Quenched free energy of a disordered hard-core gas on a chain

No two neighbouring sites of an infinite chain may both be occupied. A step adds a site, with weight u if occupied or v if empty. Steps are independently of type A with v = 3 or B with v = 4, equally likely, and u = 1 throughout. Bound γ = lim ⟨ln Z⟩/N = −βf per step.

Bounds are rounded outwards (lower ones down, upper ones up), as are the least and greatest ratios below. Gaps come from the printed numbers.

The state is the last site, empty or occupied. From the old state (row) to the new (column), the transfer matrices are A = [3 1; 3 0] and B = [4 1; 4 0].

By Jensen, averaging Z itself bounds γ from above: (1/2)A + (1/2)B = [7 2; 7 0]/2 has the characteristic polynomial 2λ² − 7λ − 7 and top eigenvalue (7 + √105)/4 ≈ 4.3117, so γ ≤ 1.4614. Multiplying each type's matrix by some c > 0 only adds ⟨ln c⟩ to γ, but can improve this annealed bound (Morita). Annealing shifts the types' frequencies to 0.440 and 0.560, and c = (5, 4) counters that. It gives [31 9; 31 0]/2, with eigenvalue (31 + √2077)/4 ≈ 19.1435, and subtracting (1/2) ln 5 + (1/2) ln 4 leaves γ ≤ 1.4541. Such weights on runs of 2, 3 and 4 steps give 1.4540549, 1.4540549 and 1.4540549. From below, ln Z is convex in the entries' logarithms, so each entry may be replaced by its geometric mean: [3.4641 1; 3.4641 0] has eigenvalue 4.2745, and γ ≥ 1.4526.

End the product of matrices with the column e = (4, 3), which doesn't change γ. A step M after the k steps W multiplies Z by a weighted mean of the ratios of WMe's components to We's, whatever came earlier. So the mean logarithms of the least and greatest ratio bound γ.
k = 0: Ae = (15, 12): 15/4 to 4; Be = (19, 16): 19/4 to 16/3. So (1/2) ln(15/4) + (1/2) ln(19/4) ≤ γ ≤ (1/2) ln 4 + (1/2) ln(16/3), or 1.439 ≤ γ ≤ 1.531.
k = 1: AAe = (57, 45): 15/4 to 19/5; ABe = (73, 57): 19/4 to 73/15; BAe = (72, 60): 15/4 to 72/19; BBe = (92, 76): 19/4 to 92/19. So (1/2) ln(15/4) + (1/2) ln(19/4) ≤ γ ≤ (1/4) ln(19/5) + (1/4) ln(73/15) + (1/4) ln(72/19) + (1/4) ln(92/19), or 1.439 ≤ γ ≤ 1.457.
k = 2: AAAe = (216, 171): 72/19 to 19/5; AABe = (276, 219): 92/19 to 73/15; ABAe = (276, 216): 276/73 to 72/19; ABBe = (352, 276): 352/73 to 92/19; BAAe = (273, 228): 91/24 to 19/5; BABe = (349, 292): 349/72 to 73/15; BBAe = (348, 288): 87/23 to 72/19; BBBe = (444, 368): 111/23 to 92/19. So 1.4535 ≤ γ ≤ 1.4568.
k = 3: AAAAe = (819, 648): 72/19 to 91/24; AAABe = (1047, 828): 92/19 to 349/72; AABAe = (1044, 828): 276/73 to 87/23; AABBe = (1332, 1056): 352/73 to 111/23; ABAAe = (1047, 819): 91/24 to 349/92; ABABe = (1339, 1047): 349/72 to 4.852; ABBAe = (1332, 1044): 87/23 to 333/88; ABBBe = (1700, 1332): 111/23 to 425/88; BAAAe = (1035, 864): 72/19 to 345/91; BAABe = (1323, 1104): 92/19 to 63/13; BABAe = (1320, 1104): 276/73 to 3.783; BABBe = (1684, 1408): 352/73 to 4.826; BBAAe = (1320, 1092): 91/24 to 110/29; BBABe = (1688, 1396): 349/72 to 422/87; BBBAe = (1680, 1392): 87/23 to 140/37; BBBBe = (2144, 1776): 111/23 to 536/111. The unrounded ratios give 1.45354 ≤ γ ≤ 1.45416.

Gaps are relative to the plain annealed bound's excess over the last row's midpoint, 0.0073.
k | sequences | γ ≥ | γ ≤ | gap | time
3 | 16 | 1.45354 | 1.45416 | 8.5% | <0.01 s
4 | 32 | 1.45403 | 1.45416 | 1.8% | <0.01 s
5 | 64 | 1.454036 | 1.454059 | 0.32% | <0.01 s
6 | 128 | 1.4540541 | 1.4540584 | 0.059% | <0.01 s
7 | 256 | 1.45405419 | 1.45405499 | 0.011% | <0.01 s

The periodic chain AB = [16 3; 12 3] grows at 1.4547 per step, above γ. Long pure stretches, with eigenvalues (3 + √21)/2 and 2 + 2√2, give 1.4536, below γ.